Quantum Max Cut on a 3-regular graph with 12 vertices and 18 edges

On 12 qubits, hᵢⱼ = (1 − SWAPᵢⱼ)/2 projects on a singlet. Bound the top eigenvalue λ of Σ hᵢⱼ over the 18 edges 1–2, 1–4, 1–6, 2–3, 2–12, 3–4, 3–11, 4–5, 5–6, 5–8, 6–7, 7–8, 7–9, 8–9, 9–10, 10–11, 10–12, 11–12.

Bounds are rounded outwards (lower ones down, upper ones up). Percentages come from the printed bounds, and the share of λ that the matching achieves is rounded down.

Any state's score bounds λ from below. A maximum cut, {1,3,5,7,10,12} | {2,4,6,8,9,11}, misses 8–9, 10–12, and scores 16/2 as a product state. Singlets on the matching 1–4, 2–12, 3–11, 5–8, 6–7, 9–10 leave 1/4 on the other edges, and score 6 + 12/4 = 9.

From above, a star of d edges has Σh ≤ (d+1)/2, so the positive parts of 2⟨h⟩ − 1 form a fractional matching. Its dual, yᵢ + yⱼ ≥ 1 with y = 1/2 on every vertex, gives λ ≤ (18 + 6)/2 = 12.

Squares of Hermitian operators are nonnegative, and expand by h² = h and {hᵢⱼ, hᵢₖ} = (hᵢⱼ + hᵢₖ − hⱼₖ)/2. Images are under the 4 symmetries generated by (2 6)(3 5)(7 12)(8 11)(9 10) and (1 4)(2 3)(5 6)(7 8)(11 12).
  (5 − 2(h₁,₂ + h₁,₆) − 3h₁,₄)² = 25 − 11(h₁,₂ + h₁,₆) − 15h₁,₄ − 3(h₂,₄ + h₄,₆) − 2h₂,₆, weight 10, 2 images
  (8 − 4h₁,₂ − 3h₂,₃ − 5h₂,₁₂)² = 64 − 32h₁,₂ − 25.5h₂,₃ − 37.5h₂,₁₂ − 6h₁,₃ − 10h₁,₁₂ − 7.5h₃,₁₂, weight 6, 4 images
  (7 − 3(h₇,₉ + h₈,₉) − 5h₉,₁₀)² = 49 − 21(h₇,₉ + h₈,₉) − 30h₉,₁₀ − 4.5h₇,₈ − 7.5(h₇,₁₀ + h₈,₁₀), weight 5, 2 images
  (5 − 3(h₂,₁₂ + h₁₁,₁₂) − 2h₁₀,₁₂)² = 25 − 13.5(h₂,₁₂ + h₁₁,₁₂) − 10h₁₀,₁₂ − 3(h₂,₁₀ + h₁₀,₁₁) − 4.5h₂,₁₁, weight 6, 4 images
  (3 − 2(h₇,₈ + h₇,₉ + h₈,₉))² = 9 − 6(h₇,₈ + h₇,₉ + h₈,₉), weight 20, 2 images
The weighted sum is ≥ 0, with constant 2×10×25 + 4×6×64 + 2×5×49 + 4×6×25 + 2×20×9 = 3486. Dropping non-edges, each coefficient of −h should reach 305:
  1–2, 1–6, 3–4, 4–5: 10×11 + 6×32 = 302, short by 3 each
  1–4: 2×10×15 = 300, short by 5
  2–3, 5–6: 2×6×25.5 = 306
  2–12, 3–11, 5–8, 6–7: 6×37.5 + 6×13.5 = 306
  7–8, 11–12: 5×4.5 + 2×6×13.5 + 20×6 = 304.5, short by 0.5 each
  7–9, 8–9, 10–11, 10–12: 5×21 + 6×3 + 6×10 + 20×6 = 303, short by 2 each
  9–10: 2×5×30 = 300, short by 5
Since h ≤ 1, λ ≤ (3486 + 31)/305 < 11.5312.

Diagonalization certifies 10.78993 ≤ λ ≤ 10.78994. Measured from the lower end, the stars are 11% off and these squares 6.9%. At level k of a hierarchy, a semidefinite program finds the best sum of squares of degree-k polynomials in Paulis or swaps:
  Pauli level 1 (21 moments): λ ≤ 15.5396, 44% off
  swap level 1 (421 moments, 0.1 s): λ ≤ 10.9806, 1.8% off
  Pauli level 2 (421 moments, 0.4 s): λ ≤ 10.8374, 0.44% off
  swap level 1 plus products of two edges (1688 moments, 4 s): λ ≤ 10.79002, <0.001% off

Uncertified ⟨h⟩ at swap level 1 (in brackets, the top eigenstate), for one edge of each symmetry class: 0.62 (0.58) on 1–2, 0.68 (0.72) on 1–4, 0.59 (0.64) on 2–3, 0.72 (0.70) on 2–12, 0.67 (0.74) on 7–8, 0.38 (0.31) on 7–9, 0.90 (0.96) on 9–10.

Total spin 6 scores 0. For each lower total spin S, the top eigenvalue, and its bound from swap level 1 with ⟨hS²⟩ = S(S+1)⟨h⟩ imposed:
  S = 5, irrep [11,1], dimension 12 − 1 = 11: x/2 ≈ 2.866, where x² − 8x + 13 = 0; bound 2.950
  S = 4, irrep [10,2], dimension 66 − 12 = 54: 5.356; bound 5.704
  S = 3, irrep [9,3], dimension 220 − 66 = 154: 7.440; bound 7.931
  S = 2, irrep [8,4], dimension 495 − 220 = 275: 9.136; bound 9.513
  S = 1, irrep [7,5], dimension 792 − 495 = 297: 10.212; bound 10.556
  S = 0, irrep [6,6], dimension 924 − 792 = 132: 10.790; bound 10.978
Only S = 0 has a bound reaching λ.

By the printed squares alone, the matching achieves 9/11.5312 ≥ 78.0% of λ.